Li²⁺ in a spherical cavity with a harmonic potential: local-energy bounds

In atomic units, H = −½∇² − 3/r + 2r² acts in the 3D continuum region r < 1, with ψ = 0 at r = 1. Bound E, the lowest level with ℓ = 1, from both sides. Levels are counted within that sector.

Bounds, including intermediate ones, are rounded outwards (lower ones down, upper ones up). Gaps and shortfalls come from the printed numbers.

The term 2r² is at least 0. Removing the wall at r = 1 lowers every level, to the Coulomb level n = 1 + 1 = 2, so E ≥ −3²/(2·2²) = −1.125. A share 0.33 of the kinetic energy holds −3/r above its level n = 2, −1.125/0.33. The other 0.67 sees the empty cavity, whose lowest level exceeds 10.09, so E ≥ 0.67·10.09 − 1.125/0.33 ≥ 3.351. The tangent 3/r ≤ (5/8)/r² + 18/5 turns the empty cavity's Bessel order 3/2 into 1. That function's first positive zero exceeds 3.831, so E ≥ 3.831²/2 − 18/5 ≥ 3.738.

Put r = x and write the radial function as r f(x). On 0 < x < 1,
  Hf = [−x f″ − 4f′ − (6 − 4x³)f]/(2x).
The boundary condition is f(1) = 0. If f > 0 inside, E lies between the extremes of the local energy e = Hf/f (Barta). For e to stay finite, f needs f′(0) = −(3/2)f(0) (the cusp) and f″(1) = −4f′(1).

For f = a₀ + a₁x + a₂x² + a₃x³ that means 3a₀ + 2a₁ = 0, a₀ + a₁ + a₂ + a₃ = 0 and 2a₁ + 5a₂ + 9a₃ = 0, so f = 8 − 12x + 3x² + x³ = (1 − x)(8 − 4x − x²). Then e = (21 + 3x + 16x² − 8x³ − 2x⁴)/(8 − 4x − x²), which is least at x = 0 and greatest at x = 1, so 2.625 ≤ E ≤ 10.

Degree 4 allows:
  f = (1 − x)(10 − 5x − 5x² + 3x³) = 10 − 15x + 8x³ − 3x⁴,
  f′ = −15 + 24x² − 12x³,
  f″ = 48x − 36x²,
  2x·Hf = 90x − 144x² + 76x³ − 42x⁴ + 32x⁶ − 12x⁷,
  e = (45 − 27x + 11x² − 10x³ − 10x⁴ + 6x⁵)/(10 − 5x − 5x² + 3x³).
Expand both polynomials in x^j(1 − x)^(5 − j):
j | numerator | denominator | ratio
0 | 45 | 10 | 4.50
1 | 198 | 45 | 4.40
2 | 353 | 75 | 4.71
3 | 311 | 58 | 5.36
4 | 120 | 21 | 5.71
5 | 15 | 3 | 5.00
The denominators are positive, so f has no other zero and e is a weighted mean of the ratios. Rows 1 and 4, rounded outwards, prove 4.40 ≤ E ≤ 5.72. Subdivision sharpens that to 4.48 ≤ E ≤ 5.36, with e least near x = 0.07.

Degree 7 does better:
  f = (1 − x)(116 − 58x − 70x² + 31x³ + 36x⁴ − 27x⁵ + 5x⁶) = 116 − 174x − 12x² + 101x³ + 5x⁴ − 63x⁵ + 32x⁶ − 5x⁷,
  f′ = −174 − 24x + 303x² + 20x³ − 315x⁴ + 192x⁵ − 35x⁶,
  f″ = −24 + 606x + 60x² − 1260x³ + 960x⁴ − 210x⁵,
  2x·Hf = 1164x − 1746x² − 282x³ + 1794x⁴ − 1398x⁵ + 562x⁶ + 50x⁷ − 252x⁸ + 128x⁹ − 20x¹⁰,
  e = (582 − 291x − 432x² + 465x³ − 234x⁴ + 47x⁵ + 72x⁶ − 54x⁷ + 10x⁸)/(116 − 58x − 70x² + 31x³ + 36x⁴ − 27x⁵ + 5x⁶).
Expand both polynomials in x^j(1 − x)^(8 − j):
j | numerator | denominator | ratio
0 | 582 | 116 | 5.0172
1 | 4365 | 870 | 5.0172
2 | 13827 | 2772 | 4.9881
3 | 24354 | 4889 | 4.9814
4 | 26166 | 5231 | 5.0021
5 | 17528 | 3493 | 5.0180
6 | 7164 | 1430 | 5.0098
7 | 1647 | 330 | 4.9909
8 | 165 | 33 | 5.0000
Rows 3 and 5, rounded outwards, prove 4.9813 ≤ E ≤ 5.0181. Subdivision sharpens that to 4.9963 ≤ E ≤ 5.0173, with e least near x = 0.38.

The next level in the sector is Δ ≈ 18.3 higher. Polynomials fitted to flatten e about a numerical solution's energy, checked exactly, give:
degree | lower | upper | gap/Δ | seconds
5 | 4.87 | 5.16 | 0.016 | 0.007
7 | 4.9977 | 5.0042 | 3.6e-4 | 0.01
9 | 5.000922 | 5.001004 | 4.5e-6 | 0.01
11 | 5.00096213 | 5.00096272 | 3.2e-8 | 0.02

At E ≈ 5.00096 the eigenfunction's series begins 1 − 1.5x − 0.100x² + 0.867x³ − 0.00712x⁴ − 0.366x⁵, and f/116 begins 1 − 1.5x − 0.103x² + 0.871x³ + 0.0431x⁴ − 0.543x⁵. The printed f of degree 7 has ⟨r⟩ ≈ 0.5521, against 0.5521 for the eigenfunction (both uncertified). Its bounds are 0.0011 Δ apart, while its mean energy is only 1.8e-8 Δ above E (from unrounded values). The comparison bounds fall short of the best upper bound by 0.33 Δ (free atom), 0.090 Δ (shared kinetic energy) and 0.069 Δ (inverse-square tangent).

Local-energy bounds on the lowest level at four values of ℓ:
ℓ | lower | upper
0 | −3.462 | −3.461
1 | 5.000 | 5.001
2 | 12.470 | 12.471
3 | 20.780 | 20.781
So E lies above the lowest level of ℓ = 0, and below every level of ℓ = 2 and 3.